Proving Temple's hypothesis for ¹A₁, ³A₁ and ³B₂ in two electrons on charges 3/2, 3/2, 1/2 and 3/2 (60° rhombus, R = 1.5 bohr)

Two electrons move in the continuum around fixed point charges: X(1), X(2), X(3) and X(4) go round a rhombus of side R, whose angle at X(1) is 60°, where R = 1.5. In atomic units Ĥ = h₁ + h₂ + 1/r₁₂, with h = −∇²/2 − (3/2)/r_X(1) − (3/2)/r_X(2) − (1/2)/r_X(3) − (3/2)/r_X(4). Energies omit the Coulomb energy among the centres, 2·(3/4)/1.5 + 3·(9/4)/1.5 + (3/4)/2.598 ≈ 5.789. The point group is C2v, with X(1) at (0, 0, 1.04), X(2) at (0, 0.75, −0.26), X(3) at (0, 0, −1.56) and X(4) at (0, −0.75, −0.26). In each of the sectors ¹A₁ (totally symmetric), ³A₁ and ³B₂ (transforming like y), the levels are E₀ ≤ E₁ ≤ …, with each multiplet counted once. How much repulsion must a bound on E₁ keep for Temple's inequality to bound E₀?

Bounds are rounded outwards (lower ones and ρ down, upper ones up). Gaps and widths come from the printed numbers, and the gaps are rounded up.

For a normalized ψ of K symmetrized correlated Gaussians, λ = ⟨Ĥ⟩ is an upper bound and r = (Ĥ − λ)ψ is the residual. If λ < ρ ≤ E₁, then (Ĥ − E₀)(Ĥ − ρ) ≥ 0, which gives Temple's E₀ ≥ λ − ‖r‖²/(ρ − λ). Even with half its kinetic energy, h is certified to stay above −5. So with T the electrons' kinetic energy and any s > 0, Ĥ + c ≥ (T + s)/2 for c = 10 + s/2. Dividing the product by Ĥ + c discounts the residual's short wavelengths, and gives the weighted bound E₀ ≥ λ − μ(ρ + c)/(ρ − λ) for a certified μ ≥ 2⟨r|(T + s)⁻¹|r⟩. Both norms are rounded up far enough to cover the rounding of λ.

The states of h below −0.61 are counted by the eigenvalues above 1 of its Birman–Schwinger kernel. Expanding that in 1540 Sturmians, with a bound on the rest, shows that eigenvalue number 30 is at most 0.959, so there are only 29: 12×a₁ + 7×b₂ + 7×b₁ + 3×a₂. Gaussian orbitals |i⟩ approximate those, and 4×a₁ + 2×b₂ + b₁ + a₂ more, marked °, allow for correlation. Bounds on their residuals prove h ≥ Σ eᵢ|i⟩⟨i| − 0.61(1 − P), where P projects on all 37. These are the main ones used below, with their radius about the centre of charge, their mean inverse distance from each kind of centre (which shows where they sit) and their e:

orbital | √⟨r²⟩ | ⟨1/r_X(1)⟩ | ⟨1/r_X(2)⟩ | ⟨1/r_X(3)⟩ | e
1a₁ | 1.04 | 1.01 | 1.13 | 0.62 | −3.890
2a₁ | 1.41 | 1.36 | 0.79 | 0.62 | −2.757
1b₂ | 1.32 | 0.64 | 1.20 | 0.59 | −2.754
3a₁ | 2.2 | 0.53 | 0.61 | 0.82 | −1.723
4a₁ | 2.3 | 0.58 | 0.56 | 0.53 | −1.538
2b₂ | 2.3 | 0.59 | 0.55 | 0.43 | −1.422
5a₁ | 2.5 | 0.46 | 0.49 | 0.41 | −1.261
3b₂ | 3.0 | 0.36 | 0.49 | 0.40 | −1.234
6a₁ | 3.1 | 0.50 | 0.40 | 0.35 | −1.206
7a₁ | 4.3 | 0.30 | 0.33 | 0.34 | −0.907
12a₁ | 5.5 | 0.28 | 0.24 | 0.22 | −0.696
13a₁° | 3.0 | 0.58 | 0.72 | 0.57 | −0.462
16a₁° | 2.9 | 1.01 | 0.66 | 0.50 | −0.190

Without repulsion a configuration has its bare energy, the sum of its e. A state with an electron outside P is only known to lie above −3.890 − 0.61 = −4.500, a ceiling on every bound from these orbitals. Bazley's projection restores part of the repulsion: by Cauchy–Schwarz, 1/r₁₂ is at least the operator that is (Q r₁₂ Q)⁻¹ on a set Q of configurations and 0 elsewhere, so that replacement lowers every level. A bound is set either by an eigenvalue of the matrix inside Q or by something left outside. Q starts from the lowest two configurations. Each later step adds the lowest one outside if that holds the bound down, and otherwise the one that gains most at that step. The first few give a certificate: with their bare energies D on a diagonal and a rounded matrix M ≥ Q r₁₂ Q, completing squares in D + M⁻¹ − x leaves as many negative ones as there are eigenvalues below x. That is done with the exact M⁻¹ and shown rounded, without terms under 0.0005, and rounding M and x can leave it a little below the table's row for the same configurations. The conclusions use each table's last row, and not these short certificates. Each table also shows how far below λ the two bounds on E₀ fall with that ρ, rounded up.

¹A₁ has 16·17/2 (a₁⊗a₁) + 9·10/2 (b₂⊗b₂) + 8·9/2 (b₁⊗b₁) + 4·5/2 (a₂⊗a₂) = 227 configurations. With K = 256 (100 s), λ = −6.8994382, ‖r‖² = 0.0401, s = 2, c = 11 and μ = 5.64×10⁻⁶.

added to Q | its bare energy | ρ set by | ρ | ρ − λ | Temple gap | weighted gap
nothing |  | 1a₁ 2a₁ | −6.647 | 0.2524382 | 0.159 | 0.0000973
(1a₁)² | −3.890 − 3.890 = −7.780 | 1a₁ 2a₁ | −6.647 | 0.2524382 | 0.159 | 0.0000973
1a₁ 2a₁ | −3.890 − 2.757 = −6.647 | Q's matrix | −5.908 | 0.9914382 | 0.0405 | 0.0000290
1a₁ 6a₁ | −3.890 − 1.206 = −5.096 | Q's matrix | −5.894 | 1.0054382 | 0.0399 | 0.0000287
2a₁ 4a₁ | −2.757 − 1.538 = −4.295 | Q's matrix | −5.885 | 1.0144382 | 0.0396 | 0.0000285
1a₁ 16a₁° | −3.890 − 0.190 = −4.080 | Q's matrix | −5.878 | 1.0214382 | 0.0393 | 0.0000283
1a₁ 12a₁ | −3.890 − 0.696 = −4.586 | Q's matrix | −5.871 | 1.0284382 | 0.0390 | 0.0000282
all 227 |  | Q's matrix | −5.822 | 1.0774382 | 0.0373 | 0.0000272

Dropping the repulsion already gives ρ > λ. For the first three, with x = −5.895:

rows of M | rows of M⁻¹, to four decimals | diagonal of D + M⁻¹ − x
1.347  −0.014  0.011 | 0.7425  0.0072  −0.0019 | −1.1425
−0.014  1.354  −0.338 | 0.0072  0.7595  0.0835 | 0.0075
0.011  −0.338  3.072 | −0.0019  0.0835  0.3347 | 1.1337

The quadratic form is about −1.143(v₁ − 0.006v₂ + 0.002v₃)² + 1.134(v₃ + 0.074v₂)² + 0.0014v₂². Outside Q nothing is below 1a₁ 3a₁ at −5.613, so E₁ ≥ −5.895, against the table's −5.894.

³A₁ has 16·15/2 (a₁⊗a₁) + 9·8/2 (b₂⊗b₂) + 8·7/2 (b₁⊗b₁) + 4·3/2 (a₂⊗a₂) = 190 configurations. With K = 256 (97 s), λ = −6.0494386, ‖r‖² = 0.0489, s = 2, c = 11 and μ = 7.41×10⁻⁶.

added to Q | its bare energy | ρ set by | ρ | ρ − λ | Temple gap | weighted gap
nothing |  | 1a₁ 3a₁ | −5.613 | 0.4364386 | 0.113 | 0.0000915
1a₁ 2a₁ | −3.890 − 2.757 = −6.647 | 1a₁ 3a₁ | −5.613 | 0.4364386 | 0.113 | 0.0000915
1a₁ 3a₁ | −3.890 − 1.723 = −5.613 | 1a₁ 4a₁ | −5.428 | 0.6214386 | 0.0787 | 0.0000665
1a₁ 4a₁ | −3.890 − 1.538 = −5.428 | Q's matrix | −5.182 | 0.8674386 | 0.0564 | 0.0000497
1a₁ 7a₁ | −3.890 − 0.907 = −4.797 | Q's matrix | −5.173 | 0.8764386 | 0.0558 | 0.0000493
1a₁ 13a₁° | −3.890 − 0.462 = −4.352 | Q's matrix | −5.165 | 0.8844386 | 0.0553 | 0.0000489
2a₁ 6a₁ | −2.757 − 1.206 = −3.963 | Q's matrix | −5.162 | 0.8874386 | 0.0552 | 0.0000488
all 190 |  | Q's matrix | −5.149 | 0.9004386 | 0.0544 | 0.0000482

Dropping the repulsion already gives ρ > λ. For the first three, with x = −5.182:

rows of M | rows of M⁻¹, to four decimals | diagonal of D + M⁻¹ − x
1.857  −0.080  −0.079 | 0.5402  0.0200  0.0193 | −0.9248
−0.080  2.308  −0.147 | 0.0200  0.4357  0.0277 | 0.0047
−0.079  −0.147  2.367 | 0.0193  0.0277  0.4248 | 0.1788

The quadratic form is about −0.925(v₁ − 0.022v₂ − 0.021v₃)² + 0.179(v₃ + 0.157v₂)² + 0.0007v₂². Outside Q nothing is below 1a₁ 5a₁ at −5.151, so E₁ ≥ −5.182.

³B₂ has 16·9 (a₁⊗b₂) + 8·4 (b₁⊗a₂) = 176 configurations. With K = 256 (110 s), λ = −6.0334421, ‖r‖² = 0.0481, s = 2, c = 11 and μ = 5.53×10⁻⁶.

added to Q | its bare energy | ρ set by | ρ | ρ − λ | Temple gap | weighted gap
nothing |  | 2a₁ 1b₂ | −5.511 | 0.5224421 | 0.0921 | 0.0000582
1a₁ 1b₂ | −3.890 − 2.754 = −6.644 | 2a₁ 1b₂ | −5.511 | 0.5224421 | 0.0921 | 0.0000582
2a₁ 1b₂ | −2.757 − 2.754 = −5.511 | 1a₁ 2b₂ | −5.312 | 0.7214421 | 0.0667 | 0.0000436
1a₁ 2b₂ | −3.890 − 1.422 = −5.312 | 1a₁ 3b₂ | −5.124 | 0.9094421 | 0.0529 | 0.0000358
1a₁ 3b₂ | −3.890 − 1.234 = −5.124 | Q's matrix | −4.982 | 1.0514421 | 0.0458 | 0.0000317
1b₂ 6a₁ | −2.754 − 1.206 = −3.960 | Q's matrix | −4.976 | 1.0574421 | 0.0455 | 0.0000316
2a₁ 3b₂ | −2.757 − 1.234 = −3.991 | Q's matrix | −4.970 | 1.0634421 | 0.0453 | 0.0000314
all 176 |  | Q's matrix | −4.938 | 1.0954421 | 0.0440 | 0.0000307

Dropping the repulsion already gives ρ > λ. For the first three, with x = −4.983:

rows of M | rows of M⁻¹, to four decimals | diagonal of D + M⁻¹ − x
1.818  −0.004  −0.069 | 0.5507  0.0011  0.0163 | −1.1103
−0.004  1.891  0.003 | 0.0011  0.5288  −0.0006 | 0.0008
−0.069  0.003  2.338 | 0.0163  −0.0006  0.4282 | 0.0992

The quadratic form is about −1.110(v₁ − 0.001v₂ − 0.015v₃)² + 0.0994(v₃ − 0.006v₂)² + 0.0008v₂². Outside Q nothing is below 1a₁ 3b₂ at −5.124, so E₁ ≥ −5.124.

Below, E₀ is enclosed by λ and the smallest gap. Separate Ritz calculations bound E₁ from above. The width of E₀'s enclosure is given relative to the ionization energy (the ion's ground energy, from a separate trial function, less this level's upper bound: −3.888 + 6.899 = 3.011 for ¹A₁, −3.888 + 6.049 = 2.161 for ³A₁, −3.888 + 6.033 = 2.145 for ³B₂).

sector | leading configurations of E₀ → E₁ (uncertified) | E₀ | width | E₁ | E₁ − E₀
¹A₁ | (1a₁)² (97%) → 1a₁ 2a₁ (94%) | [−6.8994654, −6.8994382] | 0.00090% | [−5.822, −5.775] | [1.077, 1.125]
³A₁ | 1a₁ 2a₁ (99%) → 1a₁ 3a₁ (94%) | [−6.0494868, −6.0494386] | 0.0022% | [−5.149, −5.136] | [0.900, 0.914]
³B₂ | 1a₁ 1b₂ (99%) → 2a₁ 1b₂ (99%) | [−6.0334728, −6.0334421] | 0.0014% | [−4.938, −4.922] | [1.095, 1.112]

The second Ritz value of ψ's Gaussians, −5.131 in ³A₁, is above E₁ and would be a false ρ. The lowest triplet is ³A₁, as the same methods give ³B₂ ≥ −6.0334728, ³B₁ ≥ −5.364 and ³A₂ ≥ −4.735.